Is there a gap in a qubit chain with the moves 0010 ↔ 1000, 0011 ↔ 0101 and 1011 ↔ 1101?

Each site of an infinite chain has the states |0⟩, |1⟩, and H = Σhᵢ, where hᵢ acts on 4 consecutive sites as P₁ + 3P₂ + 3P₃ + P₄, with orthogonal projectors on
P₁: |0010⟩ − 3|1000⟩
P₂: 3|0011⟩ − |0101⟩
P₃: 2|1011⟩ − |1101⟩
P₄: the span of |0110⟩, |1010⟩, |1110⟩
Bound Δ, the infimum of the positive spectrum over all finite defects and domain walls between zero-energy states.

All bounds are rounded outwards (lower ones down, upper ones up). The percentage width comes from the printed bounds, as does the percentage after “at least”, which is rounded down.

The moves conserve the count N(1). Up to period 3, the repeating patterns on which no term acts are 0 and 1.

Upper bounds. H maps a finite defect in such patterns only to other shapes and positions of it, and any positive level among these is at least Δ (z is the Bloch phase per step, tried at ±1). A search of hundreds of defects for low levels gave these examples:
- …111 0 111… only hops, in steps of 1. On it 5H = 20 − 6z − 6z⁻¹. At z = 1 this is 8/5.
- …000 1 000… only hops, in steps of 2. On it 10H = 10 − 3z − 3z⁻¹. At z = 1 this is 2/5.

On 5 sites, h₁+h₂ splits the strings on which it acts into connected classes. Those with the lowest nonzero levels are:
00010 01000 (and 2 more with this spectrum): [[1,−3], [−3,9]]/10, eigenvalues 0, 1
00011 00101 10001: [[27,−9,0], [−9,4,−3], [0,−3,9]]/10, characteristic polynomial x(100x² − 400x + 297), eigenvalues 0, (20 − √103)/10, (20 + √103)/10
00111 01011 01101: [[27,−9,0], [−9,27,−12], [0,−12,16]]/10, characteristic polynomial 25x³ − 175x² + 342x − 162, eigenvalues 0.698, 2.35, 3.96
10011 10101: [[27,−9], [−9,13]]/10, characteristic polynomial 10x² − 40x + 27, eigenvalues (20 − √130)/10, (20 + √130)/10
10111 11011 11101: [[12,−6,0], [−6,15,−6], [0,−6,8]]/5, characteristic polynomial 25x³ − 175x² + 324x − 144, eigenvalues 0.654, 2.05, 4.29

On 7 sites, h₁+h₂+h₃+h₄ has these lowest classes:
0000010 0001000 0100000 (and 1 more with this spectrum): [[1,−3,0], [−3,10,−3], [0,−3,9]]/10, eigenvalues 0, 7/10, 13/10
0000011 0000101 0010001 1000001: [[27,−9,0,0], [−9,4,−3,0], [0,−3,10,−3], [0,0,−3,9]]/10, characteristic polynomial x(50x³ − 250x² + 344x − 135), eigenvalues 0, 0.693, 1.29, 3.02
the 9 strings connected to 0000110: eigenvalues 0.0687, 0.579, 0.713, 1.00, …
the 11 strings connected to 0000111: eigenvalues 0.114, 0.649, 1.16, 1.65, …
0001100 0010100 1000100 1010000: [[37,−9,0,0], [−9,14,−3,0], [0,−3,10,−3], [0,0,−3,19]]/10, characteristic polynomial 1000x⁴ − 8000x³ + 20880x² − 21400x + 7277, eigenvalues 0.710, 1.28, 2.00, 4.01
the 11 strings connected to 0001110: eigenvalues 0.734, 1.06, 1.34, 1.84, …
the 17 strings connected to 0001111: eigenvalues 0.114, 1.45, 1.52, 1.72, …
0100100 0110000 (and 1 more with this spectrum): [[1,−3], [−3,19]]/10, characteristic polynomial 10x² − 20x + 1, eigenvalues (10 − 3√10)/10, (10 + 3√10)/10

Lower bounds. Let εₘ be the least nonzero level of m consecutive terms with open ends. Terms more than 3 apart commute, so their products are ≥ 0, and ‖h‖ ≤ 3. Squaring the block and adding its translates, as Knabe did, then gives Δ ≥ (mεₘ − 3² × 3)/(m − 3), which no length below makes positive. More flexibly, a semidefinite program makes Σᵢⱼhᵢhⱼ/(m − |i − j|) − γΣhᵢ/m + Y⊗1 − 1⊗Y ≥ 0 on the block, where Y acts on the excited states of m − 1 terms, within each class of strings that they connect. Over all translates Y cancels and only distant products are missing, so H² ≥ γH and Δ ≥ γ.
m | largest matrix | εₘ ≥ | in the class of | unknowns in Y | γ | seconds
4 | 17 | 0.0513 | 0100100 | 124 | fails (≈ −0.21) | 0.1
5 | 31 | 0.0513 | 01001001 | 503 | 0.132 | 0.5
6 | 59 | 0.0687 | 000011001 | 2041 | 0.230 | 4
7 | 110 | 0.0688 | 0000001100 | 8052 | 0.360 | 130
8 | 212 | 0.0687 | 00000000110 | – | not run | 0.2

What mattered at m = 5. Each version of that inequality is limited by a worst block state (uncertified), whose products at distance 0, 1, … add up to about the best γ, in units of its energy. With Y = 0 it has 23, 10, ≈0, 67, ≈0% of its energy on successive terms, whereas Y forces equal shares.
version | % of its energy in the leading parts of h | products by distance | γ
Y = 0 | P₁: 67, P₂: 22, P₄: 11 | 1.446, 0.558, −0.784, −3.122, ≈0 | none
no products beyond distance 3 | P₁: 74, P₄: 13, P₂: 13 | 1.263, 0.243, −0.386, −0.993 | 0.126
full | P₁: 73, P₄: 14, P₂: 13 | 1.259, 0.251, −0.387, −0.993, 0.003 | 0.132

So 0.360 ≤ Δ ≤ 2/5, a width of 10% of the upper bound. The level ε₈ ≤ 0.0688, with ≈0, ≈0, <1, <1, 14, 9, ≈0, 77% of its energy on successive terms, lies at least 80% below Δ: the ends put it inside the bulk gap.